The Ising ferromagnet in a field on the hexagonal diamond lattice, from its Lee–Yang zeros

The infinite hexagonal diamond lattice has sites A, B, C and D in each cell (r₁,r₂,r₃). The bonds are A–B, A–B(−1,0,0), A–B(0,−1,0), A–D(0,0,−1), B–C, C–D, C–D(1,0,0), C–D(0,1,0) and their translates, where a bare letter means cell 0. Relative to all spins up, each bond of unlike spins has weight u = e^(−2βJ) = 1/2, and each down spin z = e^(−2βh) = 2/3. Bound p = lim (ln Z)/N per site.

Bounds are rounded outwards (lower ones down, upper ones up), and the table's gaps come from the printed numbers.

By Lee and Yang all zeros lie at z = e^(iθ), so p is the mean of g(x) = ½ ln(1/9 + (2/3)x) over x = 2 − 2cos θ in [0, 4], and g's derivatives alternate in sign. The cluster expansion p = Σ bₖzᵏ gives cₖ = ⟨cos kθ⟩ = −k bₖ, and then ⟨x⟩ = 2 − 2c₁, ⟨x²⟩ = 6 − 8c₁ + 2c₂, and so on.

A cell has four sites of coordination 4, eight bonds, no triangles and no four-rings. Expanding the density of down spins on Weitz's tree of self-avoiding walks gives:
b₁ = u⁴, so c₁ = −1/16
b₂ = 2u⁶ − (5/2)u⁸, so c₂ = −11/256
b₃ = 6u⁸ − 16u¹⁰ + (31/3)u¹², so c₃ = −127/4096
b₄ = 22u¹⁰ − 91u¹² + 122u¹⁴ − (213/4)u¹⁶, so c₄ ≈ −0.02361
b₅ = 91u¹² − 512u¹⁴ + 1054u¹⁶ − 944u¹⁸ + (1556/5)u²⁰, so c₅ ≈ −0.01873
b₆ = 2u¹² + 396u¹⁴ − 2877u¹⁶ + (24200/3)u¹⁸ − 11058u²⁰ + 7442u²² − (11831/6)u²⁴, so c₆ ≈ −0.01585
The next cₖ are about −0.0138, −0.0122, −0.0109, −0.00995, −0.00914.

For k = 0, 1, …, the moments mₖ = ⟨xᵏ⟩ begin 1, 17/8, 821/128, 43871/2048, 2458997/32768, then about 270.293. The means of (4 − x)xᵏ begin 15/8, 267/128, 8673/2048, 348747/32768, 3916059/131072. These means, and the rules and series below, use the unrounded cₖ.

A Gauss, Radau or Lobatto rule replaces the spectrum by a few weighted nodes with the same moments up to order K, fixing none, one or both ends of x's range as nodes. The others are the roots of a polynomial that is orthogonal under the weight which vanishes at those ends. The rule integrates a Hermite interpolant of g, whose remainder has one sign, so rules with a node at 0 give lower bounds and the others upper bounds.
K = 1: Lobatto gives (15/32) g(0) + (17/32) g(4) ≈ −0.515 + 0.271, so p ≥ −0.244.
   Gauss gives g(17/8), so p ≤ 0.212.
K = 2: Radau gives (243/821) g(0) + (578/821) g(821/272) ≈ −0.3252 + 0.2651, so p ≥ −0.061.
   Radau gives (50/77) g(89/80) + (27/77) g(4) ≈ −0.0517 + 0.1791, so p ≤ 0.128.
K = 3: Lobatto gives 0.2119 g(0) + 0.5216 g(2.030) + 0.2665 g(4) ≈ −0.2328 + 0.0995 + 0.1361, so p ≥ 0.002.
   Gauss, from the roots of 192x² − 788x + 443, gives 0.4736 g(0.6723) + 0.5264 g(3.432) ≈ −0.1376 + 0.2303, so p ≤ 0.093.
K = 4: Radau, from the roots of 28352x² − 142836x + 145327, gives 0.16275 g(0) + 0.41139 g(1.415) + 0.42586 g(3.623) ≈ −0.179 + 0.011 + 0.197, so p ≥ 0.029.
   Radau, from the roots of 7744x² − 23996x + 9205, gives 0.3687 g(0.4485) + 0.4189 g(2.650) + (292/1375) g(4) ≈ −0.1643 + 0.1320 + 0.1085, so p ≤ 0.077.
K = 5: Lobatto, from the roots of 2693120x² − 10889296x + 8366519, gives 0.130814 g(0) + 0.337702 g(1.03144) + 0.353473 g(3.01194) + 0.17801 g(4) ≈ −0.143714 − 0.037945 + 0.132725 + 0.090932, so p ≥ 0.041.
   Gauss, from the roots of 2392064x³ − 14579136x² + 22636740x − 5832911, gives 0.2995 g(0.3203) + 0.3464 g(2.037) + 0.3541 g(3.737) ≈ −0.168 + 0.067 + 0.169, so p ≤ 0.068.

Gaps are relative to the last row's midpoint, p ≈ 0.0564, and K = 9 is skipped.
K | p ≥ | p ≤ | gap/p
6 | 0.048 | 0.063 | 27%
7 | 0.0518 | 0.0602 | 15%
8 | 0.0537 | 0.0587 | 8.9%
10 | 0.0554 | 0.0573 | 3.4%
11 | 0.0558 | 0.0570 | 2.1%
These rules and 11 exact moments took 2 s. Up to K = 2 the lower rules don't beat the trivial p ≥ 0. The cluster expansion begins 1/24 + 11/1152 + 127/41472 + 1547/1327104 ≈ 0.05544. Over a range of z, until the bounds grow wide, K = 8 gives:
z | p ≥ | p ≤
1/10 | 0.006475 | 0.006476
1/4 | 0.017156 | 0.017158
1/2 | 0.03826 | 0.03866
2/3 | 0.0537 | 0.0587
3/4 | 0.059 | 0.074

The magnetization is M = ⟨(5/9)/(1/9 + (2/3)x)⟩. That function's derivatives have the opposite signs, so the K = 11 rules swap sides and give 0.827 ≤ M ≤ 0.853. Using only |cₖ| ≤ 1 beyond order 11 would leave a gap of 0.0034 in p, 2.8 times the one in the row K = 11.